Band minimum with Rashba spin–orbit coupling and a Zeeman term, in a rectangular lattice with plane group pg

A spin-½ particle in the infinite plane has H = p² + 0.5 p₁σy − 0.5 p₂σx + 0.05 σz + V, where p₁ and p₂ are the components of −i∇ along ∇x and across it (on the side of ∇y), and

V = 0.6 C₁ − 0.6 C₂ − 0.4 C₃
C₁ = sin x sin y
C₂ = sin x cos y
C₃ = sin 2x sin y

The coordinates are the phases bᵢ·r of the cell's reciprocal basis, so ∇² = ∂x² + 1.5∂y², with energies in units of ħ²b₁²/2m. Reciprocal vectors G = (h, j) have integer entries, and |G|² = h² + 1.5j². Bound its least energy E₁ over all Bloch vectors. Γ is the point k = 0.

Bounds are rounded outwards (lower ones down, upper ones up), and squared distances are rounded up. Percentages come from the printed numbers.

Term by term V ≥ −(0.6×1 + 0.6×1 + 0.4×1) = −1.6, and subdividing the cell proves V ≥ v = −1.02. First bound E₀, the least energy of p² + V, whose eigenfunction is positive and so fully symmetric.

function | t = p² | mean square
f₁ = 1 | 0 | 1
f₂ = cos x | 1 | 1/2
f₃ = sin x sin y | 2.5 | 1/4
f₄ = sin x cos y | 2.5 | 1/4
f₅ = cos 2x | 4 | 1/2
f₆ = sin 2x sin y | 5.5 | 1/4
f₇ = cos 2y | 6 | 1/2
f₈ = sin 2y | 6 | 1/2
f₉ = cos x cos 2y | 7 | 1/4
f₁₀ = cos 3x | 9 | 1/2
f₁₁ = cos 2x cos 2y | 10 | 1/4
f₁₂ = cos 2x sin 2y | 10 | 1/4
f₁₃ = cos 3x cos 2y | 15 | 1/4

C₁f₁ = f₃
C₂f₁ = f₄
C₃f₁ = f₆
Vf₁ = 0.6 f₃ − 0.6 f₄ − 0.4 f₆
C₁f₃ = (1/4) f₁ − (1/4) f₅ − (1/4) f₇ + (1/4) f₁₁
C₂f₃ = (1/4) f₈ − (1/4) f₁₂
C₃f₃ = (1/4) f₂ − (1/4) f₉ − (1/4) f₁₀ + (1/4) f₁₃
Vf₃ = 0.15 f₁ − 0.1 f₂ − 0.15 f₅ − 0.15 f₇ − 0.15 f₈ + 0.1 f₉ + 0.1 f₁₀ + 0.15 f₁₁ + 0.15 f₁₂ − 0.1 f₁₃

Orthogonal to f₁ and f₃, p² + V ≥ t + v ≥ 1 − 1.02 = −0.02. So E = −0.105 is a lower bound if the Schur complement of p² + V − E on f₁ and f₃ is nonnegative. Each other function lowers that by at most the product of its couplings over t + v − E, which leaves [[a, b], [b, c]], with
a = 0.105 − 0.09/1.585 − 0.04/4.585 ≥ 0.0394
c = 0.65125 − 0.005/0.085 − 0.01125/3.085 − 0.0225/5.085 − 0.0025/6.085 − 0.005/8.085 − 0.01125/9.085 − 0.0025/14.085 ≥ 0.5819
b = 0.15
As a > 0 and ac ≥ b², E₀ ≥ −0.105. From above, f₁ + u f₃ has energy (0.3 u + 0.625 u²)/(1 + 0.25 u²), and u = −0.24 gives E₀ ≤ −0.035. More functions give −0.07888 ≤ E₀ ≤ −0.07887.

Without V the least energy is min [p² − √(0.25 p² + 0.0025)] = −0.0725, so E₁ ≥ −1.0925. Multiplying the minimizing spinor plane wave by that eigenfunction gives E₁ ≤ E₀ − 0.0725 ≤ −0.1513. Completing squares, H = (p₁ + 0.25σy)² + (p₂ − 0.25σx)² − 0.125 + 0.05σz + V. A gauge field, even a matrix one, can't bring the kinetic energy below that of the spinor's modulus, so this diamagnetic inequality gives E₁ ≥ E₀ − 0.125 − 0.05 ≥ −0.2539. Or give a share s of p² to the spin terms and the rest to V, and add the two parts' least energies. These rows include the best of s = 0.1, 0.2, …, 0.9:

s | spin part ≥ | lattice part ≥ | E₁ ≥
0.3 | −0.2114 | −0.1120 | −0.3234
0.5 | −0.1300 | −0.1549 | −0.2849
0.7 | −0.0963 | −0.2452 | −0.3415

V's symmetries, with the spin turned to match and time reversed for each reflection, leave 1/2 of the zone, a quadrilateral with corners X = (1/2, 0), X′ = (−1/2, 0), S = (1/2, 1/2) and S′ = (−1/2, 1/2). Keep 142 spinor waves, and use H ≥ p² − 0.5 |p| − 1.07 on the rest, with |p| ≥ |G| − max |k|, in a Schur complement at energy 0.7, to get a lower matrix. Cut the domain into cells, and let μ be the lower matrix's least eigenvalue at k, which is at most the lowest band there. For any point c, μ − |k − c|² is concave in k, so its least value at the corners bounds the whole cell. With rounded entries, eight triangles give E₁ ≥ −0.2134:

corners | μ there | c | squared distance to c | least difference
(0, 0), X′, (−1/4, 1/8) | −0.1367, −0.0976, −0.1527 | (−0.21, 0) | 0.0441, 0.0841, 0.0251 | −0.1817
(0, 0), (−1/4, 1/8), (0, 1/4) | −0.1367, −0.1527, −0.1511 | (−0.1, 0.14) | 0.0394, 0.0229, 0.0282 | −0.1793
(0, 1/4), X′, (−1/2, 1/4) | −0.1511, −0.0976, −0.0539 | (−0.21, 0.14) | 0.0623, 0.1135, 0.1023 | −0.2134
(0, 1/4), (−1/2, 1/4), S′ | −0.1511, −0.0539, 0.0892 | (−0.15, 0.25) | 0.0225, 0.1225, 0.2163 | −0.1764
(0, 1/4), S, S′ | −0.1511, 0.0892, 0.0892 | (0, 0.39) | 0.0294, 0.2682, 0.2682 | −0.1805
(1/4, 1/8), (0, 0), (0, 1/4) | −0.1527, −0.1367, −0.1511 | (0.1, 0.14) | 0.0229, 0.0394, 0.0282 | −0.1793
X, (0, 0), (1/4, 1/8) | −0.0976, −0.1367, −0.1527 | (0.21, 0) | 0.0841, 0.0441, 0.0251 | −0.1817
X, S, (0, 1/4) | −0.0976, 0.0892, −0.1511 | (0.21, 0.14) | 0.1135, 0.2785, 0.0623 | −0.2134

Ritz's value at about (0.229, 0), found by the bisection below, gives E₁ ≤ −0.156608. The slack is the distance to the best upper bound, as a share of E₀ − E₁ ≈ 0.0777. Now bisect the worst cell repeatedly, each half keeping its parent's bound if that is better. Here the corner values and distances aren't rounded.

method | E₁ ≥ | slack | time
diamagnetic | −0.2539 | 125% | –
sharing, s = 0.5 | −0.2849 | 165% | –
two triangles | −0.3712 | 276% | 42 ms
eight triangles | −0.2123 | 72% | 0.2 s
30 triangles | −0.1679 | 15% | 0.9 s
120 triangles | −0.15696 | 0.45% | 3.9 s
500 triangles | −0.156610 | 0.0026% | 16 s

So −0.156610 ≤ E₁ ≤ −0.156608. At Γ the band is at least −0.1367, so the minimum isn't there. The spin terms gain between 1.07 and 1.08 times what they do without V. At other couplings:

spin–orbit terms times | E₀ − E₁ | without V | a near-best k
0.5 | [0.0518, 0.0519] | 0.0500 | (0, 0)
1 | [0.0777, 0.0778] | 0.0725 | (0.23, 0)
1.5 | [0.1575, 0.1576] | 0.1451 | (0.38, 0)